Sums of squares for a spin-½ chain with XXZ, XZ and Z terms

Each site n ∈ ℤ has a spin ½, with Pauli matrices Xₙ, Yₙ, Zₙ, and

H = Σₙ [XₙXₙ₊₁Zₙ₊₂ + 0.5 XₙZₙ₊₁ + Zₙ].

Bound the ground-state energy per site, e, by writing H as a constant plus squares.

Bounds are rounded outwards (lower ones down, upper ones up), but values after ≈ are rounded to the nearest. Gaps come from the printed numbers.

Term by term, e ≥ −2.5. Anticommuting terms do better: (X₁X₂Z₃ + 0.5X₁Z₂ + Z₁)² = 2.25, so e ≥ −1.5.

A square A†A has a nonnegative mean, and a Pauli string's lies in [−1, 1]. Write ≃ for equality once summed over translates.
A = 6 + 4Z₁ + 3X₁Z₂ + 3X₁X₂Z₃ has A†A = 70 + 48Z₁ + 36X₁Z₂ + 36X₁X₂Z₃.
B = 6 + 4Z₂ + 3X₁X₂Z₃ + 3X₂X₃Z₄ has B†B = 70 + 48Z₂ + 36X₁X₂Z₃ + 36X₂X₃Z₄ ≃ 70 + 48Z₁ + 72X₁X₂Z₃.
The summand of H is then ≃ (1/72) A†A + (1/144) B†B − 35/24, so e ≥ −35/24 ≈ −1.4583.

A better choice:
C = 4 − 12X₁ + 9iY₁ + 5X₂ − 3Z₂ + X₁X₂Z₃ + 3X₂X₃Z₄ has C†C = 285 − 96X₁ + 216Z₁ + 40X₂ − 24Z₂ − 120X₁X₂ + 72X₁Z₂ − 24X₂Z₃ + 30X₃Z₄ + 10X₁Z₃ + 8X₁X₂Z₃ − 18Z₁X₂Z₃ + 24X₂X₃Z₄ − 72X₁X₂X₃Z₄ ≃ 285 − 56X₁ + 192Z₁ − 120X₁X₂ + 78X₁Z₂ + 10X₁Z₃ + 32X₁X₂Z₃ − 18Z₁X₂Z₃ − 72X₁X₂X₃Z₄.
D = 6 − X₁ + 4X₂ − 7iY₂ + 8Z₂ + X₁X₂Z₃ + 3X₂X₃Z₄ has D†D = 176 − 12X₁ − 64X₂ + 152Z₂ − 8X₁X₂ − 16X₁Z₂ − 2X₂Z₃ + 24X₃Z₄ + 8X₁Z₃ + 12X₁X₂Z₃ + 14X₁Z₂Z₃ + 36X₂X₃Z₄ + 42Z₂X₃Z₄ − 6X₁X₂X₃Z₄ ≃ 176 − 76X₁ + 152Z₁ − 8X₁X₂ + 6X₁Z₂ + 8X₁Z₃ + 48X₁X₂Z₃ + 14X₁Z₂Z₃ + 42Z₁X₂Z₃ − 6X₁X₂X₃Z₄.
E = 11 + 2X₂ − 2X₃ + 8Z₃ + 3X₃Z₄ + 2X₁X₂Z₃ + 3X₂X₃Z₄ + 4X₃X₄Z₅ has E†E = 231 + 62X₂ − 44X₃ + 176Z₃ − 12Z₄ + 32X₁X₂ − 8X₂X₃ + 32X₂Z₃ + 78X₃Z₄ − 16X₄Z₅ + 8X₁Z₃ − 12X₂Z₄ + 44X₁X₂Z₃ + 78X₂X₃Z₄ + 88X₃X₄Z₅ + 16X₂X₃X₄Z₅ ≃ 231 + 18X₁ + 164Z₁ + 24X₁X₂ + 94X₁Z₂ − 4X₁Z₃ + 210X₁X₂Z₃ + 16X₁X₂X₃Z₄.
The summand of H is then ≃ 0.00092 C†C + 0.0004 D†D + 0.00453 E†E − 1.37903 + 0.00038 X₁ + 0.01964 Z₁ + 0.00488 X₁X₂ + 0.00002 X₁Z₂ + 0.00572 X₁Z₃ + 0.00006 X₁X₂Z₃ − 0.0056 X₁Z₂Z₃ − 0.00024 Z₁X₂Z₃ − 0.00384 X₁X₂X₃Z₄, so e ≥ −1.41941, after subtracting the sizes of the leftover strings.

Matrix-product states of bond dimension χ give e ≤ −1.345 (χ = 2), −1.36018 (χ = 4) and −1.36019 (χ = 8 to 32). From its unrounded means, the best has ⟨C†C⟩ = 10.3, ⟨D†D⟩ = 5.8 and ⟨E†E⟩ = 5.35. With their weights these contribute 0.0095 + 0.0023 + 0.0242 = 0.0360 to its excess of about 0.0592 over −1.41941, and the leftover strings the rest. The best product state found has −1.32950, which puts the correlation energy at about 0.03069. Gaps to −1.36019 below are fractions of that.

A semidefinite program finds the best squares built from all strings, of limited length, in a window of sites, with leftover terms of H bounded by their size:

most factors | most sites spanned | window | strings | e ≥ | gap | time
1 | 1 | 4 | 13 | −2.110 | 24× | 0.01 s
1 | 1 | 12 | 37 | −2.110 | 24× | 0.03 s
2 | 2 | 4 | 40 | −1.378 | 58% | 0.02 s
2 | 2 | 10 | 112 | −1.3676 | 24% | 0.3 s
2 | 3 | 6 | 100 | −1.3619 | 5.6% | 0.2 s
3 | 3 | 4 | 112 | −1.375 | 48% | 0.1 s
3 | 3 | 6 | 208 | −1.36051 | 1.0% | 2 s
2 | 3 | 10 | 184 | −1.3614 | 3.9% | 2 s

So −1.36051 ≤ e ≤ −1.36019. The lower bound comes from the row (3, 3, 6), by a separate certificate that is not printed. The row (2, 3, 6) falls from −1.3619 to −1.3636 when the squares may not use XₙZₙ₊₁ anywhere, −1.3632 without Xₙ, −1.3628 without XₙYₙ₊₁, −1.3626 without YₙZₙ₊₁, −1.3625 without XₙZₙ₊₂, −1.3625 without Yₙ, −1.3623 without XₙXₙ₊₁ and −1.3622 without ZₙZₙ₊₁. Other strings, which it uses no more than these, were not tested.

uncertified mean | best row's optimum | trial state
XₙXₙ₊₁Zₙ₊₂ | −0.365 | −0.364
XₙZₙ₊₁ | −0.477 | −0.477
Zₙ | −0.757 | −0.758
Xₙ | 0.620 | 0.619
XₙXₙ₊₁ | 0.387 | 0.387
XₙZₙ₊₂ | −0.517 | −0.516
XₙZₙ₊₁Zₙ₊₂ | 0.364 | 0.364
ZₙXₙ₊₁Zₙ₊₂ | 0.322 | 0.323
XₙXₙ₊₁Xₙ₊₂Zₙ₊₃ | −0.164 | −0.164